Josephson array at offset charge 1/5 on the Shastry–Sutherland lattice: moment bootstrap

On the infinite Shastry–Sutherland lattice (a square lattice with orthogonal diagonals in every second square), each site has a phase θ and an integer charge n = −i∂/∂θ. A site has 4 square bonds and 1 diagonal bond. With ν = n − 1/5 and θ_ij = θ_i − θ_j,
H = ½ Σ ν_i² − 0.05 Σ_square cos θ_ij − 0.15 Σ_diagonal cos θ_ij.
Bound the ground-state energy per site, e.

Bounds and proved ranges are rounded outwards (lower ends down, upper ends up). Gaps come from the rounded bounds.

A first lower bound is an uncertainty relation. Let C + iS = 0.05 Σ_square exp i(θ − θ_j) + 0.15 exp i(θ − θ_diagonal) around a site, so that C² + S² ≤ 0.1225. For A = ν − i(0.8)S, A†A ≥ 0 reads ν² ≥ 0.8C − 0.64S². A site's energy is at least ½ν² − ½C ≥ 0.32C² − 0.1C − 0.0392, so e ≥ −0.048. Using instead ν² ≥ 0.04 and C ≤ 0.35 gives −0.155.

Trial states give the upper bounds 0.02 from mean-field theory, which has n = 0; 0.01366 from a product of clusters of 4 sites. A pair gas starts from n = 0 everywhere, with energy 0.02. Exciting a bond to the normalized first-order correction to its two sites costs Δ = 1, with matrix element τ = 0.035355 and 0.10607 on square and diagonal bonds. Let ψ be the square root of a distribution that excites disjoint bonds with weight y² each, y = 0.034 and 0.1. As ψ ≥ 0 and no off-diagonal element of H is positive, other hops can be dropped, and a bond that is excited with probability w adds at most w(Δ − 2τ/y). The monomer–dimer recursion gives w ≥ 0.0011244 and 0.0098121. With 2 and 1/2 bonds per site that adds at most −0.007929, so e ≤ 0.01208.

The bootstrap works with the moments of a large periodic lattice's ground state, which stays a ground state when averaged over the space group, complex conjugation and the global phase. Let 1 be a neighbour of site 0 across a square bond and 2 be a neighbour across a diagonal bond, with a prime for another such neighbour, and average over the choices. Products are Weyl-ordered. Then
e = ½⟨ν²⟩ − 0.1⟨cos(θ₀ − θ₁)⟩ − 0.075⟨cos(θ₀ − θ₂)⟩.
Minimizing this under constraints that the ground state obeys gives a lower bound. For any operators O, the matrix ⟨O†O′⟩ is positive (positivity), and ⟨[H, O]⟩ = 0 (stationarity). As no O can lower the energy, the matrix G(O, O′) = ½⟨O†[H, O′] + O′†[H, O]⟩ is positive too (stability). For example,
⟨[H, ν₀ exp i(θ₀ − θ₁)]⟩ = −0.025 − 0.075⟨cos(θ₁ − θ₁′)⟩ − 0.075⟨cos(θ₁ − θ₂)⟩ − ⟨ν₀ν₁ cos(θ₀ − θ₁)⟩ + ⟨ν₀² cos(θ₀ − θ₁)⟩ + 0.025⟨cos(2θ₀ − 2θ₁)⟩ + 0.075⟨cos(2θ₀ − θ₁ − θ₁′)⟩ + 0.075⟨cos(2θ₀ − θ₁ − θ₂)⟩ = 0
⟨[H, ν₀ exp i(θ₀ − θ₂)]⟩ = −0.075 − 0.1⟨cos(θ₁ − θ₂)⟩ − ⟨ν₀ν₂ cos(θ₀ − θ₂)⟩ + ⟨ν₀² cos(θ₀ − θ₂)⟩ + 0.075⟨cos(2θ₀ − 2θ₂)⟩ + 0.1⟨cos(2θ₀ − θ₁ − θ₂)⟩ = 0
G(exp(iθ), exp(iθ)) = 1/2 + ⟨ν⟩
G(exp(−iθ), exp(−iθ)) = 1/2 − ⟨ν⟩
G(exp i(θ₀ − θ₁), exp i(θ₀ − θ₁)) = 1

The first rung is positivity for the operators 1, ν₀, and ν_j and exp ±iθ_0j for the 5 neighbours j of site 0. Later rungs add stationarity and stability, which grow with the moments in use, and these groups of operators (not counting any that the first rung has):
phases (17 operators): exp iθ within two steps
far (45 operators): ν and exp iθ_ij on bonds with an end within one step
two-step (42 operators): exp iθ_ik for two-step paths ijk that contain site 0
doubles (70 operators): exp 2iθ_ij on bonds at site 0, and exp ±i(θ_ji + θ_jk) for paths ijk that contain site 0
kicks (64 operators): exp iθ_i times 1, ν_i, ν_j or exp iθ_ij, and adjoints, on the same bonds
currents (20 operators): ν_i exp ±iθ_ij there
integers: ⟨O†N(N − 1)O′⟩ is positive for phase factors O, as N = n₀ or n₀ + n_j is a whole number
Each dual certificate is checked in interval arithmetic. Its residual is controlled by a priori bounds from ⟨ν²⟩ ≤ 0.40, which holds because e is at most the energy of n = 0.

Each row keeps the earlier constraints. Where there was a choice, the first column shows the gap that each candidate would leave, and the best was taken. Gaps to 0.01208 are relative to the best trial state's gain over the state n = 0, which is 0.02 − 0.01208 = 0.00792.
gap if added | added | moments | largest matrix | e ≥ | gap | seconds (other candidates excluded)
– | first rung | 34 | 17 | −0.02822 | 509% | 0.01
phases 509%, far 483%, two-step 420%, doubles 356%, kicks 307%, currents 309%, integers 290%, stationarity 509%, stability 509% | integers | 184 | 17 | −0.01088 | 290% | 0.03
phases 266%, far 248%, two-step 180%, doubles 178%, kicks 67%, currents 63%, stationarity 218%, stability 290% | currents | 217 | 37 | 0.00706 | 63% | 0.07
phases 62%, far 54%, two-step 39%, doubles 44%, kicks 61%, stationarity 58%, stability 63% | two-step | 1038 | 79 | 0.00897 | 39% | 1
phases 39%, far 39%, doubles 25%, kicks 39%, stationarity 34%, stability 39% | doubles | 1982 | 149 | 0.01007 | 25% | 4
phases 25%, far 25%, kicks 25%, stationarity 21%, stability 25% | stationarity | 1982 | 149 | 0.01038 | 21% | 6
phases 21%, far 21%, kicks 21%, stability 21% | far | 2596 | 188 | 0.01042 | 21% | 13
phases 21%, kicks 21%, stability 21% | phases | 2596 | 188 | 0.01042 | 21% | 10
kicks 21%, stability 21% | kicks | 2596 | 188 | 0.01042 | 21% | 12
– | stability | 3281 | 188 | 0.01042 | 21% | 17
The last rung has 137 stationarity equations. Its gap is 270% without integers, 48% without currents, 32% without two-step, 31% without doubles, 25% without stationarity and still 21% without any one of far, phases, kicks or stability.

Some optimal moments of the first and last rungs follow. They are uncertified, and quantities at an optimum use their unrounded values. Extremizing a moment on the last rung, with the energy held below the best trial state's, proves a range for it. A dash marks a first-rung moment that isn't in e, or a range that wasn't calculated.
moment | first rung | last rung | proved range
⟨ν⟩ | – | −0.197 | −0.207 to −0.169
⟨ν²⟩ | 0.052 | 0.066 | 0.055 to 0.089
⟨cos(θ₀ − θ₁)⟩ | 0.29 | 0.09 | 0.04 to 0.16
⟨cos(θ₀ − θ₂)⟩ | 0.337 | 0.179 | –
⟨ν₀ν₁⟩ | – | 0.036 | –
⟨cos(2θ₀ − 2θ₁)⟩ | – | −0.002 | –
The bounds leave open whether the mean charge ⟨n⟩ = ⟨ν⟩ + 1/5 is exactly 0. In all, 0.01042 ≤ e ≤ 0.01208. Fitted to the last rung's moments, the operator A ≈ ν₀ + 0.2 − 0.064i Σ_square sin θ_0j − 0.16i Σ_diagonal sin θ_0j + 0.0027i Σ_square sin 2θ_0j + 0.01i Σ_diagonal sin 2θ_0j has ⟨A†A⟩ = 0.0010 before rounding, against 0.066 for its first term alone, so its square is a nearly tight constraint.

With integers, currents, two-step, doubles and stationarity added, at other Josephson couplings:
factor | e ≥ | trial state's e | ⟨ν⟩
1/4 | 0.019481 | 0.019494 | −0.20006 to −0.19994
1/2 | 0.01786 | 0.01799 | −0.2006 to −0.1991
2 | −0.042 | −0.019 | −0.25 to 0.14
4 | −0.224 | −0.191 | −0.26 to 0.24